Choosing N-representability conditions beyond P, Q and G: one C–C σ bond and two C–O π bonds of biacetyl with its O3–C2–C4–O6 dihedral at 0°

Biacetyl (C₄H₆O₂, SMILES CC(=O)C(C)=O, with its heavy atoms numbered from the left), turned about its C2–C4 bond so that the dihedral O3–C2–C4–O6 is 0° (from 151°). Bond lengths in Å: C2–O3, C4–O6 1.21; C2–C4 1.54. We keep 6 electrons in 6 localized RHF/6-31G orbitals, and freeze the other 40. Filled in the mean field: 1 = σ(C2–C4), 2 = π(C2–O3), 3 = π(C4–O6). Empty: 4 = π*(C2–O3), 5 = π*(C4–O6), 6 = σ*(C2–C4).

H = Σ h_pq E_pq + ½ Σ (pq|rs)(E_pq E_rs − δ_qr E_ps), where E_pq = a_p†a_q + b_p†b_q, and a and b annihilate up and down electrons. Our bounds are for this finite model, defined by these rounded integrals, with h_pq = h_qp, (pq|rs) = (qp|rs) = (rs|pq) and all others zero. Repulsion integrals under 6 were replaced by their mean field. All energies are in millihartree.
h11 = −2937, h22 = −2234, h33 = −2234, h44 = −1973, h55 = −1973, h66 = −1981, h23 = −54, h24 = −131, h25 = −16, h34 = −16, h35 = −131, h45 = −33, h46 = −1, h56 = −1
(11|11) = 704, (11|22) = 359, (11|33) = 359, (11|44) = 435, (11|55) = 435, (11|66) = 634, (22|22) = 562, (22|33) = 213, (22|44) = 528, (22|55) = 229, (22|66) = 368, (33|33) = 562, (33|44) = 229, (33|55) = 528, (33|66) = 368, (44|44) = 563, (44|55) = 255, (44|66) = 440, (55|55) = 563, (55|66) = 440, (66|66) = 622
(12|12) = 14, (13|13) = 14, (14|14) = 27, (15|15) = 27, (16|16) = 154, (24|24) = 165, (25|25) = 6, (26|26) = 10, (34|34) = 6, (35|35) = 165, (36|36) = 10, (46|46) = 24, (56|56) = 24
(11|23) = 20, (11|24) = 96, (11|25) = 9, (11|34) = 9, (11|35) = 96, (11|45) = −16, (22|16) = 72, (22|23) = −6, (22|24) = −87, (22|25) = −33, (22|34) = 27, (22|35) = 22, (33|16) = −72, (33|23) = −6, (33|24) = 22, (33|25) = 27, (33|34) = −33, (33|35) = −87, (44|16) = 102, (44|25) = −28, (44|34) = 28, (44|35) = 33, (44|45) = −8, (55|16) = −102, (55|24) = 33, (55|25) = 28, (55|34) = −28, (55|45) = −8, (66|23) = 16, (66|24) = 84, (66|35) = 84, (66|45) = −20
(12|13) = 9, (12|14) = 19, (12|15) = 9, (12|26) = 9, (12|46) = 16, (12|56) = −7, (13|14) = 9, (13|15) = 19, (13|36) = −9, (13|46) = 7, (13|56) = −16, (14|15) = 8, (14|26) = 14, (14|46) = 24, (15|36) = −14, (15|56) = −24, (16|24) = 34, (16|25) = −17, (16|34) = 17, (16|35) = −34, (23|24) = 16, (23|35) = 16, (24|25) = 10, (24|35) = 12, (24|45) = −17, (26|46) = 13, (34|35) = 10, (35|45) = −17, (36|56) = 13

How cheaply can we bound the energy E of the lowest singlet to within 0.3? The variational 2-RDM (two-electron reduced density matrix) lower bound, or bootstrap, is a semidefinite program. Its unknowns are the one- and two-body moments (expectation values), and it minimizes ⟨H⟩ under conditions that the true state meets. The moments that it finds, the minimizer, need not be those of any state. They can be taken real, and averaged over spin rotations. We start with the sum rules ⟨N⟩ = 6, ⟨E_pq N⟩ = 6⟨E_pq⟩ and ⟨S²⟩ = 0, and with ⟨O†O⟩ ≥ 0 for every O that removes two electrons (the P condition), adds two (Q) or moves one (G). At each step we try further conditions, going on to larger ones, up to a limit, if none gains much. We shortlist them by their results, and from that list keep the cheapest that meets the target, or else the cheapest that gains at least two thirds as much as the best.

For orbital 1, say, α1 = a1†a1, β1 = b1†b1, α1′ = 1 − α1, n1 = E11, m1 = 2 − n1, S1 is its spin, and z1 and d1 project on zero and double occupation. A configuration lists the number of electrons in each orbital. The upper bound comes from a trial state, here the lowest singlet eigenvector, at −9398.682. Its main configurations, with their weights rounded down, are 222000 91.1%, 202200 3.4%, 220020 3.4%, 022002 0.55%, 212100 0.15%, 221010 0.15%. Numbers are computed in floating point unless they are called proved. Proved bounds are rounded outwards. Unproved energies and gains can be off by 1 in their last digit, as we round them so that they add up. Working uses the printed numbers, an expectation value given without working uses the unrounded moments, and a 0 may be a small number rounded.

Step 1. P, Q and G give −9404.623, which leaves a gap of 5.941. We show a few of the moments, rounded, in units of 10⁻⁴. We mostly pick ones that differ a lot from the trial state's, or that a test below depends on.
moment | meaning | trial state | minimizer
m1m2 | holes in σ(C2–C4) times holes in π(C2–O3) | 31 | 160
m1m3 | holes in σ(C2–C4) times holes in π(C4–O6) | 31 | 160
m1n4 | holes in σ(C2–C4) times electrons in π*(C2–O3) | 39 | 160
m1n5 | holes in σ(C2–C4) times electrons in π*(C4–O6) | 39 | 160
m1n6 | holes in σ(C2–C4) times electrons in σ*(C2–C4) | 281 | 396
E61² | a pair from σ(C2–C4) to σ*(C2–C4) | −1555 | −1711
E41E62 | electrons from σ(C2–C4) to π*(C2–O3) and from π(C2–O3) to σ*(C2–C4) | −246 | −596
Against the trial state, the minimizer changes the terms of H that move no electrons by +8.06. Among the others, it saves most on moving a pair from σ(C2–C4) to σ*(C2–C4) (−2.39), then two electrons from σ(C2–C4) and π(C2–O3) to π*(C2–O3) and σ*(C2–C4) (−1.71), then two electrons from σ(C2–C4) and π(C4–O6) to π*(C4–O6) and σ*(C2–C4) (−1.71).
With K = n4 + n5 + n6 electrons excited, ⟨K(K − 1)⟩/⟨K⟩ would be 1 for double excitations alone. It is 1.07 in the trial state and 1.38 in the minimizer, whose excitations come in larger bunches.

To find the numbered tests, we scan thousands of simple inequalities at the minimizer, and pick a few that it breaks, favouring short ones with a large estimated gain.

Erdahl's T2 condition is ⟨O†O + OO†⟩ ≥ 0 for any sum O of products of a creator followed by two annihilators. The three-body terms cancel.
(1) This tests the amplitude for moving two electrons from σ(C2–C4) and π*(C4–O6) to π(C4–O6) and σ*(C2–C4) with the T2 operators u = E31a6, v = E36a1 and w = E56a6, writing (u,v) for ⟨u†v + vu†⟩.
(u,u) = ⟨m1 − ½ m1m3 − ½ m1n6 + ½ m3n6 − 2 S1·S3⟩ = 213 − ½(160) − ½(396) + ½(144) − 2(−10) = 27
(v,v) = ⟨m1 − ½ m1m3 − ½ m1n6 + ½ m3n6 − 2 S3·S6⟩ = 213 − ½(160) − ½(396) + ½(144) − 2(10) = −13, which is already impossible
(w,w) = ⟨½ n5 + d6 − ½ n5n6⟩ = ½(839) + 92 − ½(144) = 439.5
(u,v) = ⟨−½ m1 + ¼ m1m3 + ¼ m1n6 − ¼ m3n6 + S1·S3 − S1·S6 + S3·S6⟩ = −½(213) + ¼(160) + ¼(396) − ¼(144) + (−10) − (−20) + 10 = 16.5
(u,w) = ⟨½ E31E65⟩ = ½(311) = 155.5
(v,w) = ⟨−½ E31E65 − ½ E61E35⟩ = −½(311) − ½(−124) = −93.5
For O = 2u − 2v − w, (O,O) = 4(27) + 4(−13) + 439.5 − 8(16.5) − 4(155.5) + 4(−93.5) = −632.5, which is impossible. The trial state gives 266. Mixing in 632.5/898.5 ≈ 70% of the trial state would repair it, so alone it can close at most that much of the gap.

T1 is like T2, but for products of three annihilators.
(2) This tests the amplitude for moving two electrons from σ(C2–C4) and π*(C2–O3) to π(C2–O3) and σ*(C2–C4) with the T1 operators u = a1b4a6, v = b1a4a6 and w = a2a6b6.
(u,u) = ⟨α1β4α6 + α1′β4′α6′⟩ = ⟨½ m1 − ¼ m1n4 − ¼ m1n6 + ¼ n4n6 − ⅓ S1·S4 + ⅓ S1·S6 − ⅓ S4·S6⟩ = ½(213) − ¼(160) − ¼(396) + ¼(144) − ⅓(10) + ⅓(−20) − ⅓(−10) ≈ −3.2, which is already impossible
(v,v) = ⟨β1α4α6 + β1′α4′α6′⟩ = ⟨½ m1 − ¼ m1n4 − ¼ m1n6 + ¼ n4n6 − ⅓ S1·S4 − ⅓ S1·S6 + ⅓ S4·S6⟩ = ½(213) − ¼(160) − ¼(396) + ¼(144) − ⅓(10) − ⅓(−20) + ⅓(−10) = 3.5
(w,w) = ⟨α2α6β6 + α2′α6′β6′⟩ = ⟨½ m2 + d6 − ½ m2n6⟩ = ½(839) + 92 − ½(144) = 439.5
(u,v) = ⟨−a1†b4†b1a4⟩ = ⟨⅔ S1·S4⟩ = ⅔(10) ≈ 6.7
(u,w) = ⟨−a2†b6†b4a1⟩ = ⟨−⅓ E21E64 − ⅙ E61E24⟩ = −⅓(−311) − ⅙(124) = 83
(v,w) = ⟨a2†b6†b1a4⟩ = ⟨⅙ E21E64 + ⅓ E61E24⟩ = ⅙(−311) + ⅓(124) = −10.5
For O = 5u − v − w, (O,O) = 25(−3.2) + 3.5 + 439.5 − 10(6.7) − 10(83) + 2(−10.5) = −555, which is impossible. The trial state gives 258.

T2′ extends T2 by letting each of its two squares add its own single annihilators, on any of the same orbitals, to O. Braces limit O to some orbitals. Three sets in braces give the orbitals for each of O's three factors. Doublet or quartet limits O to that spin. A triangle inequality says that the probabilities of an occupation pattern on three spin orbitals and of its opposite have a nonnegative sum.
A condition's cost is its number of Lagrange multipliers: one for an equation or inequality, and r(r + 1)/2 for each spin block with r rows, which makes 2034 for P, Q and G. Its least eigenvalue is that of its matrix at the current minimizer, in the moments' units, with a row for each distinct product of operators. Its gain is the rise in the bound when we add it and solve again.
To search for good orbitals for a type of condition, we estimate the gains of many choices, solve with up to three of the most promising, and list the best. Other candidates may just take the orbitals of a numbered test. In all we solve with 17 conditions, and list 10.
condition | cost | least eigenvalue | gain
(1) alone | 1 | – | 0.223
(2) with any coefficients | 6 | −21 | 0.204
T2 on {3,5}†{6}{1,6} | 24 | −26 | 0.544
T2 on {1,2} | 39 | 7.1 | 0.000
T2′ on {1,4} | 81 | −4.1 | 0.009
quartet T1 | 210 | −20 | 0.572
T1 on {1,2,4,6} | 220 | −30 | 1.542
doublet T1 on {1,2}{1,2,6}{4,5,6} | 253 | −31 | 1.578
quartet T2 on {1,3,4,5}†{1,5,6}{3,5,6} | 300 | −30 | 1.539
all triangle inequalities | 440 | −3.7 | 0.010
We keep T1 on {1,2,4,6}, and the gap falls to 4.399.

Step 2.
moment | meaning | trial state | minimizer
m1m3 | holes in σ(C2–C4) times holes in π(C4–O6) | 31 | 168
m1n5 | holes in σ(C2–C4) times electrons in π*(C4–O6) | 39 | 191
m1n6 | holes in σ(C2–C4) times electrons in σ*(C2–C4) | 281 | 353
E61² | a pair from σ(C2–C4) to σ*(C2–C4) | −1555 | −1643
E51E63 | electrons from σ(C2–C4) to π*(C4–O6) and from π(C4–O6) to σ*(C2–C4) | 246 | 561
⟨K(K − 1)⟩/⟨K⟩ is 1.31, against 1.07 in the trial state.

(3) This tests the amplitude for moving two electrons from σ(C2–C4) and π*(C4–O6) to π(C4–O6) and σ*(C2–C4) with the T2 operators u = E31a6, v = E56a6 and w = E13a6.
(u,u) = ⟨m1 − ½ m1m3 − ½ m1n6 + ½ m3n6 − 2 S1·S3⟩ = 212 − ½(168) − ½(353) + ½(119) − 2(−12) = 35
(v,v) = ⟨½ n5 + d6 − ½ n5n6⟩ = ½(839) + 72 − ½(132) = 425.5
(w,w) = ⟨m3 − ½ m1m3 + ½ m1n6 − ½ m3n6 − 2 S1·S3⟩ = 838 − ½(168) + ½(353) − ½(119) − 2(−12) = 895
(u,v) = ⟨½ E31E65⟩ = ½(289) = 144.5
(u,w) = ⟨E31²⟩ = 127
(v,w) = ⟨½ E13E65⟩ = ½(21) = 10.5
For O = 6u − 2v − w, (O,O) = 36(35) + 4(425.5) + 895 − 24(144.5) − 12(127) + 4(10.5) = −1093, which is impossible. The trial state gives 1360.

(4) This tests the amplitude for moving two electrons from σ(C2–C4) and π*(C4–O6) to π(C4–O6) and σ*(C2–C4) with the T1 operators u = a1b5a6, v = b1a5a6 and w = a3a6b6.
(u,u) = ⟨α1β5α6 + α1′β5′α6′⟩ = ⟨½ m1 − ¼ m1n5 − ¼ m1n6 + ¼ n5n6 − ⅓ S1·S5 + ⅓ S1·S6 − ⅓ S5·S6⟩ = −5, which is already impossible
(v,v) = ⟨β1α5α6 + β1′α5′α6′⟩ = ⟨½ m1 − ¼ m1n5 − ¼ m1n6 + ¼ n5n6 − ⅓ S1·S5 − ⅓ S1·S6 + ⅓ S5·S6⟩ = 3
(w,w) = ⟨α3α6β6 + α3′α6′β6′⟩ = ⟨½ m3 + d6 − ½ m3n6⟩ = 432
(u,v) = ⟨−a1†b5†b1a5⟩ = ⟨⅔ S1·S5⟩ = 8
(u,w) = ⟨−a3†b6†b5a1⟩ = ⟨−⅓ E31E65 − ⅙ E61E35⟩ = −77
(v,w) = ⟨a3†b6†b1a5⟩ = ⟨⅙ E31E65 + ⅓ E61E35⟩ = 9
For O = 5u − v + w, (O,O) = 25(−5) + 3 + 432 − 10(8) + 10(−77) − 2(9) = −558, which is impossible. The trial state gives 258. So alone it can close at most 558/816 ≈ 68% of the gap.

We can ask that a few orbitals have a positive reduced density matrix, with only the electron numbers and spins that the other orbitals can complete. Its higher moments are new unknowns, shared with any other condition on those orbitals. A density matrix has a row for each allowed state. Higher moments are chosen to make the least eigenvalue as large as possible, even where kept conditions share them.
We solve with 16 conditions, and list 10.
condition | cost | least eigenvalue | gain
(4) alone | 1 | – | 0.166
(3) with any coefficients | 6 | −28 | 0.094
T2′ on {1,5} | 81 | −3.6 | 0.005
T2 on {1,3,5}†{6}{1,3,6} | 141 | −26 | 0.558
quartet T1 | 210 | −24 | 0.465
doublet T1 on {1,3,5,6} | 210 | −32 | 1.237
T1 on {1,3,5,6} | 220 | −32 | 1.237
density matrices of all pairs | 225 | −1.8 | 0.018
doublet T1 on {1,2}{1,2,6}{4,5,6} | 253 | −17 | 0.186
quartet T2 on {1,3,5,6} | 300 | −28 | 1.168
The last addition has cut the gain of doublet T1 on {1,2}{1,2,6}{4,5,6} from 1.578 to 0.186. We keep doublet T1 on {1,3,5,6}, and the gap falls to 3.162.

Step 3.
moment | meaning | trial state | minimizer
m1n4 | holes in σ(C2–C4) times electrons in π*(C2–O3) | 39 | 131
m1n5 | holes in σ(C2–C4) times electrons in π*(C4–O6) | 39 | 131
m2n4 | holes in π(C2–O3) times electrons in π*(C2–O3) | 1527 | 1578
E41E62 | electrons from σ(C2–C4) to π*(C2–O3) and from π(C2–O3) to σ*(C2–C4) | −246 | −378
E51E63 | electrons from σ(C2–C4) to π*(C4–O6) and from π(C4–O6) to σ*(C2–C4) | 246 | 378
⟨K(K − 1)⟩/⟨K⟩ is 1.26, against 1.07 in the trial state.

(5) This tests the amplitude for moving an electron from π*(C2–O3) to π*(C4–O6) with the T1 operators u = b1a2a4, v = b1a2a5 and w = a2b2a6.
(u,u) = ⟨β1α2α4 + β1′α2′α4′⟩ = ⟨½ n4 + ¼ m1m2 − ¼ m1n4 − ¼ m2n4 − ⅓ S1·S2 − ⅓ S1·S4 + ⅓ S2·S4⟩ = 17
(v,v) = ⟨β1α2α5 + β1′α2′α5′⟩ = ⟨½ n5 + ¼ m1m2 − ¼ m1n5 − ¼ m2n5 − ⅓ S1·S2 − ⅓ S1·S5 + ⅓ S2·S5⟩ = 380
(w,w) = ⟨α2β2α6 + α2′β2′α6′⟩ = ⟨½ n6 + z2 − ½ m2n6⟩ = 441
(u,v) = ⟨a5†a4 − a5†a4β1′ − a5†a4α2′⟩ = ⟨½ E54 − ⅓ E54m1 − ⅙ E54m2 + ⅙ E51E14 − ⅙ E52E24⟩ = 84
(u,w) = ⟨−a6†b2†b1a4⟩ = ⟨−⅓ E21E64 − ⅙ E61E24⟩ = 59
(v,w) = ⟨−a6†b2†b1a5⟩ = ⟨−⅓ E21E65 − ⅙ E61E25⟩ = 2
For O = 6u − v − w, (O,O) = 36(17) + 380 + 441 − 12(84) − 12(59) + 2(2) = −279, which is impossible. The trial state gives 235.

We solve with 25 conditions, and list 12.
condition | cost | least eigenvalue | gain
T1 on {2}{1,2}{4,5,6} | 51 | −13 | 0.089
quartet T2 on {1,6}†{2,4,5}{3,4,5} | 78 | −27 | 0.327
T2′ on {1,2} | 81 | 9.9 | 0.000
quartet T1 | 210 | −31 | 0.426
T1 on {2,3,4,5} | 220 | −18 | 0.523
T1 on {1,3,5,6} | 220 | 0 | 0.000
doublet T1 on {1,6}{2,4}{2,3,4,5} | 300 | −30 | 0.467
density matrices of {2,4,5}, {3,4,5} and {4,5,6} | 315 | −2.4 | 0.332
T2 on {1,6}†{2,3,5}{2,3,4,5} | 543 | −49 | 0.425
T1 on {1,2,3,4,5} | 875 | −26 | 0.987
density matrices of {1,4,5,6} and {2,3,4,5} | 1720 | −0.85 | 1.577
doublet T1 on {2,3,5}{1,2,3,4,5}{1,3,4,5,6} | 1770 | −34 | 1.465
We keep the density matrices of {1,4,5,6} and {2,3,4,5}, and the gap falls to 1.585.

Step 4.
moment | meaning | trial state | minimizer
m1m2 | holes in σ(C2–C4) times holes in π(C2–O3) | 31 | 77
m1n4 | holes in σ(C2–C4) times electrons in π*(C2–O3) | 39 | 90
m1n5 | holes in σ(C2–C4) times electrons in π*(C4–O6) | 39 | 90
E42² | a pair from π(C2–O3) to π*(C2–O3) | −3731 | −3764
E53² | a pair from π(C4–O6) to π*(C4–O6) | −3731 | −3764
Against the trial state, the minimizer changes the terms of H that move no electrons by +3.23. Among the others, it saves most on moving a pair from π(C2–O3) to π*(C2–O3) (−0.54), then a pair from π(C4–O6) to π*(C4–O6) (−0.54), then two electrons from σ(C2–C4) and π(C2–O3) to π*(C2–O3) and σ*(C2–C4) (−0.42).

We solve with 13 conditions, and list 5.
condition | cost | least eigenvalue | gain
quartet T1 | 210 | −9.0 | 0.097
T1 on {1,2,3,6} | 220 | −1.8 | 0.012
doublet T1 on {1,6}{1,3,4,5}{1,3,4,5} | 406 | −11 | 0.207
T2 on {1,2,3} | 423 | 7.8 | 0.000
quartet T2 on {1,4,5,6}†{1,3,4,5,6}{2,3,4,5,6} | 1830 | −9.9 | 0.428
We keep quartet T2 on {1,4,5,6}†{1,3,4,5,6}{2,3,4,5,6}, and the gap falls to 1.157.

Step 5.
moment | meaning | trial state | minimizer
m1m2 | holes in σ(C2–C4) times holes in π(C2–O3) | 31 | 69
m1n4 | holes in σ(C2–C4) times electrons in π*(C2–O3) | 39 | 81
m1n5 | holes in σ(C2–C4) times electrons in π*(C4–O6) | 39 | 81
E42² | a pair from π(C2–O3) to π*(C2–O3) | −3731 | −3765
E53² | a pair from π(C4–O6) to π*(C4–O6) | −3731 | −3765

We solve with 20 conditions, and list 10.
condition | cost | least eigenvalue | gain
quartet T1 | 210 | −2.0 | 0.011
doublet T1 on {1,6}{1,3,4,5}{1,3,4,5} | 406 | −3.9 | 0.062
T2 on {1,2,3} | 423 | 8.5 | 0.000
all triangle inequalities | 440 | 4.0 | 0.000
doublet T1 on {1,6}{1,2,4,5}{2,4,5,6} | 528 | −4.1 | 0.069
T2′ on {1,2,3} | 606 | 8.5 | 0.000
T1 on {1,3,4,5,6} | 875 | −4.2 | 0.079
T2 on {1,3,5,6} | 2380 | −3.7 | 0.030
all of T1 | 2695 | −8.0 | 0.422
T2′ on {1,2,3,5,6}†{1,3,5,6}{1,3,5,6} | 4560 | −6.2 | 0.053
We keep all of T1, and the gap falls to 0.735.

Step 6.
moment | meaning | trial state | minimizer
m1m2 | holes in σ(C2–C4) times holes in π(C2–O3) | 31 | 51
m1m3 | holes in σ(C2–C4) times holes in π(C4–O6) | 31 | 51
m1n4 | holes in σ(C2–C4) times electrons in π*(C2–O3) | 39 | 60
E42² | a pair from π(C2–O3) to π*(C2–O3) | −3731 | −3752
E53² | a pair from π(C4–O6) to π*(C4–O6) | −3731 | −3752

We solve with 13 conditions, and list 8.
condition | cost | least eigenvalue | gain
density matrices of all pairs | 225 | 0.30 | 0.000
T2 on {1,2,3} | 423 | 7.3 | 0.000
density matrix of {1,2,3,4} | 860 | 0.01 | 0.040
T1 on {1,3,4,5,6} | 875 | 0.24 | 0.000
T1 on {1,2,3,4,5} | 875 | 0.17 | 0.000
quartet T2 | 4095 | −1.3 | 0.061
T2′ on {1,3,4,5,6} | 10455 | −2.2 | 0.023
all of T2 | 27531 | −5.8 | 0.647
We keep all of T2, and the gap falls to 0.088.

These six additions cost 34206, and meet the target. Leaving out each addition in turn would lose 0.000, 0.000, 0.023, 0.000, 0.000 and 0.647. So all of T1, the costliest that the target can spare, could now be dropped, which would save 2695 and leave a gap of 0.088. For comparison, P, Q and G would leave 0.977 with all of T1 at a cost of 2695, or 0.113 with all of T2′ at a cost of 30201.

For the conditions that we kept, the Lagrange multipliers write H as a constant plus terms with nonnegative expectation values (a sum-of-squares certificate, too long to print). Rounding them and the trial state, checking in exact arithmetic and rounding the result outwards proves −9398.771 ≤ E ≤ −9398.681.
Evaluating the certificate in the trial state shows where the remaining gap is, rounded so as to add up: 0.003 in P, 0.001 in Q, 0.022 in G, 0.010 in the density matrices of {1,4,5,6} and {2,3,4,5}, 0.001 in all of T1 and 0.051 in all of T2. The other conditions have under 0.001 each.